Density-matrix bounds for nitrososilylene (HSiNO) as the orbital space grows

The model geometry is planar Cs, with these bond lengths in Å: Si–N 1.68; N–O 1.16; Si–H 1.43. Angles: Si–N–O 180°, H–Si–N 91°. H(M) is the Coulomb Hamiltonian of 10 electrons in the 5 highest filled orbitals of restricted Hartree–Fock/cc-pVDZ and the first M − 5 of their MP2 natural virtual orbitals, with 10 inner orbitals (9 a′, 1 a″) kept full. This finite model is defined by its integrals in double precision, and its lower bounds say nothing about the continuum.

Orbitals (Cs labels; main atomic weights; outer means beyond the valence shells):
1 (a″): π(N–O); O 2p 60%, N 2p 39%
2 (a′): in-plane π(N–O); O 2p 49%, N 2p 40%
3 (a′): σ(Si–H); H 1s 38%, Si 3s 23%, Si 3p 16%
4 (a′): on Si; Si 3p 52%, Si 3s 32%
5 (a″): mixed π; N 2p 41%, O 2p 35%
6 (a′): in-plane π*(N–O); N 2p 54%, O 2p 36%
7 (a″): π*(Si–N); Si 3p 70%, N 2p 20%
8 (a′): σ*(Si–N, Si–H); Si 3p 69%, H 1s 14%
9 (a″): outer O p
10 (a′): σ*(Si–N, Si–H); Si 3p 37%, H 1s 20%, Si 3s 17%, non-valence 17%
11 (a″): outer Si d

E(M) is its lowest singlet eigenvalue, in millihartree (mEh) from the Hartree–Fock determinant Φ, at −418.6867 hartree. How tight are the lower bounds at M = 6, 7, 8, 9, 10 and 11, and does a bound for one space hold in the next?

Energy bounds are rounded outwards (lower ones down, upper ones up), and the tabulated MP2, CCSD and CCSD(T) energies towards E. The gaps and percentages that follow come from the printed numbers, and are rounded up where marked ≤.

⟨H⟩ is linear in the one- and two-electron density matrices (the moments), so its minimum under conditions that every state obeys is a lower bound, here certified in interval arithmetic. The minimizing moments are called the optimum. With annihilators a, occupations n = a†a and their total N, ⟨B†B⟩ ≥ 0 for any linear combination B of monomials aa (D), a†a† (Q) or a†a (G). For aaa (T1) or a†aa (T2), the three-electron terms cancel in ⟨B†B + BB†⟩ ≥ 0. The moments are spin-invariant, and obey the sum rules ⟨X(N − 10)⟩ = ⟨XS_z⟩ = 0 for X = 1 or a†a.

The MP2 occupations of orbitals 6 to 11 are 0.054, 0.048, 0.017, 0.010, 0.0097, 0.0078. Full CI gives the trial states Ψ, which are numerically exact.
M | determinants | totally symmetric singlet functions | distinct moments | E ≤
6 | C(6,5)² = 36 | 13 | 204 | −38.4153
7 | C(7,5)² = 441 | 104 | 353 | −79.264
8 | C(8,5)² = 3,136 | 606 | 583 | −93.950
9 | C(9,5)² = 15,876 | 2,676 | 906 | −111.951
10 | C(10,5)² = 63,504 | 9,772 | 1,358 | −123.86
11 | C(11,5)² = 213,444 | 30,592 | 1,957 | −137.46

Lower bounds, each with its gap over the correlation energy −E(M) and its seconds (– was not run):
M | DQ | DQG | DQG+T1 | DQG+T1+T2
6 | −38.4154 (≤ 0.00027%, 0.02) | −38.4154 (≤ 0.00027%, 0.04) | −38.4154 (≤ 0.00027%, 0.09) | −38.4154 (≤ 0.00027%, 0.3)
7 | −253.2 (219%, 0.04) | −84.15 (6.2%, 0.08) | −83.46 (5.3%, 0.2) | −79.867 (0.76%, 1.4)
8 | −551 (486%, 0.09) | −107.17 (14%, 0.2) | −101.18 (7.7%, 0.5) | −94.968 (1.1%, 4.4)
9 | −764 (582%, 0.3) | −129.90 (16%, 0.5) | −120.57 (7.7%, 1.2) | −113.161 (1.1%, 12)
10 | −1489 (1102%, 0.8) | −150.3 (21%, 1.1) | −136.35 (10%, 2.9) | –
11 | −1623 (1081%, 1.9) | −167.2 (22%, 2.6) | −153.67 (12%, 6.8) | –
At M = 6 there are only two holes, for which Q is exact.

At M = 7 (moments are uncertified), the DQG optimum violates T1, for example on orbitals 1 [π(N–O)], 4 [on Si], 5 [mixed π] and 7 [π*(Si–N)]. Take B₁ = a₄↓a₄↑a₁↑, B₂ = a₅↓a₅↑a₁↑ and B₃ = a₇↓a₇↑a₁↑ (braces are anticommutators).
rounded mean of | Ψ | DQG
{B₁†, B₁} = n₁↑n₄↑n₄↓ + (1−n₁↑)(1−n₄↑)(1−n₄↓) = 1 − n₁↑ − n₄↑ − n₄↓ + n₁↑n₄↑ + n₁↑n₄↓ + n₄↑n₄↓ | 0.95347 | 0.94088
{B₂†, B₂} = n₁↑n₅↑n₅↓ + (1−n₁↑)(1−n₅↑)(1−n₅↓) | 0.94037 | 0.92834
{B₃†, B₃} = n₁↑n₇↑n₇↓ + (1−n₁↑)(1−n₇↑)(1−n₇↓) | 0.02057 | 0.02113
{B₁†, B₂} = [n₁↑ + (1−n₁↑)]a†₄↑a†₄↓a₅↓a₅↑ = a†₄↑a†₄↓a₅↓a₅↑ | 0.00648 | 0.00973
{B₁†, B₃} = [n₁↑ + (1−n₁↑)]a†₄↑a†₄↓a₇↓a₇↑ = a†₄↑a†₄↓a₇↓a₇↑ | −0.03726 | −0.05001
{B₂†, B₃} = [n₁↑ + (1−n₁↑)]a†₅↑a†₅↓a₇↓a₇↑ = a†₅↑a†₅↓a₇↓a₇↑ | −0.12481 | −0.13249
For B = B₁ + 3B₂ + 20B₃, the last column gives ⟨B†B + BB†⟩ = 0.94088 + 9×0.92834 + 400×0.02113 + 6×0.00973 − 40×0.05001 − 120×0.13249 = −0.09288, against 1.21608 in Ψ. Alone, this 3×3 block gains next to nothing.

At M = 7, the DQG optimum violates T2, for example on orbitals 4 [on Si], 5 [mixed π], 6 [in-plane π*(N–O)] and 7 [π*(Si–N)]. Take B₁ = a†₅↓a₅↑a₄↑, B₂ = a†₄↓a₇↑a₅↑ and B₃ = a†₆↓a₇↑a₅↑.
rounded mean of | Ψ | DQG
{B₁†, B₁} = n₄↑n₅↑(1−n₅↓) + (1−n₄↑)(1−n₅↑)n₅↓ = n₅↓ + n₄↑n₅↑ − n₄↑n₅↓ − n₅↑n₅↓ | 0.0149 | 0.0192
{B₂†, B₂} = (1−n₄↓)n₅↑n₇↑ + n₄↓(1−n₅↑)(1−n₇↑) | 0.0035 | 0.0046
{B₃†, B₃} = n₅↑(1−n₆↓)n₇↑ + (1−n₅↑)n₆↓(1−n₇↑) | 0.0072 | 0.0036
{B₁†, B₂} = −[n₅↑ + (1−n₅↑)]a†₄↑a†₄↓a₇↑a₅↓ = −a†₄↑a†₄↓a₇↑a₅↓ | 0.0031 | 0.0050
{B₁†, B₃} = −[n₅↑ + (1−n₅↑)]a†₄↑a†₆↓a₇↑a₅↓ = −a†₄↑a†₆↓a₇↑a₅↓ | −0.0044 | −0.0077
{B₂†, B₃} = −[n₅↑n₇↑ − (1−n₅↑)(1−n₇↑)]a†₆↓a₄↓ = (1 − n₅↑ − n₇↑)a†₆↓a₄↓ | 0.0012 | 0.0024
For B = B₁ − B₂ + 2B₃, the last column gives ⟨B†B + BB†⟩ = 0.0192 + 0.0046 + 4×0.0036 − 2×0.0050 − 4×0.0077 − 4×0.0024 = −0.0122, against 0.0186 in Ψ. Alone, this 3×3 block gives E ≥ −84.08, closing 1.4% of the gap.

At M = 8, the DQG optimum violates T1, for example on orbitals 3 [σ(Si–H)], 4 [on Si] and 8 [σ*(Si–N, Si–H)]. For B = a₈↑a₄↑a₃↑, {B†, B} = n₃↑n₄↑n₈↑ + (1−n₃↑)(1−n₄↑)(1−n₈↑) = 1 − n₃↑ − n₄↑ − n₈↑ + n₃↑n₄↑ + n₃↑n₈↑ + n₄↑n₈↑ has the mean 0.001 in Ψ, but −0.002 in that optimum. Alone, this inequality gives E ≥ −107.04, closing 1.0% of the gap.

At M = 8, the DQG optimum violates T2, for example on orbitals 4 [on Si], 6 [in-plane π*(N–O)] and 7 [π*(Si–N)]. Take B₁ = a†₇↓a₇↑a₆↑ and B₂ = a†₄↓a₆↑a₄↑.
rounded mean of | Ψ | DQG
{B₁†, B₁} = n₆↑n₇↑(1−n₇↓) + (1−n₆↑)(1−n₇↑)n₇↓ = n₇↓ + n₆↑n₇↑ − n₆↑n₇↓ − n₇↑n₇↓ | 0.0193 | 0.0140
{B₂†, B₂} = n₄↑(1−n₄↓)n₆↑ + (1−n₄↑)n₄↓(1−n₆↑) | 0.0042 | −0.0003
{B₁†, B₂} = −[n₆↑ + (1−n₆↑)]a†₄↓a†₇↑a₇↓a₄↑ = −a†₄↓a†₇↑a₇↓a₄↑ | −0.0017 | −0.0070
The last column's −0.0003 for B₂ is already impossible, and the cross term makes it worse. For B = B₁ + 2B₂, ⟨B†B + BB†⟩ = 0.0140 − 4×0.0003 − 4×0.0070 = −0.0152, against 0.0293 in Ψ. Alone, this 2×2 block gives E ≥ −107.06, closing 0.8% of the gap.

The best bounds enclose the fall in E at each step. The last two columns name the first trial state that lies below the smaller space's lower bound.
step | at least | at most | undercuts DQG | undercuts DQ
6 → 7 | −38.4154 − (−79.264) = 40.8486 | −38.4153 − (−79.867) = 41.4517 | M = 7 | M = 7
7 → 8 | −79.867 − (−93.950) = 14.083 | −79.264 − (−94.968) = 15.704 | M = 8 | none here
8 → 9 | −94.968 − (−111.951) = 16.983 | −93.950 − (−113.161) = 19.211 | M = 9 | none here
9 → 10 | −113.161 − (−123.86) = 10.699 | −111.951 − (−136.35) = 24.399 | M = 11 | none here
10 → 11 | −136.35 − (−137.46) = 1.11 | −123.86 − (−153.67) = 29.81 | none here | none here
So a bound does not carry over: the best one for M = 6, 7, 8, 9 or 10 is provably false in the next space.

Floating-point approximations, and the side of E(M) on which the bounds put them:
M | MP2 | CCSD | CCSD(T)
6 | −22.3 above | −38.4153 undecided | −38.4153 undecided
7 | −52.4 above | −75.4 above | −78.16 above
8 | −63.3 above | −89.6 above | −92.73 above
9 | −82.7 above | −108.0 above | −110.81 above
10 | −91.7 above | −119.1 above | −122.49 above
11 | −100.4 above | −132.0 above | −135.89 above
With all 36 virtual orbitals, MP2 gives −209.4.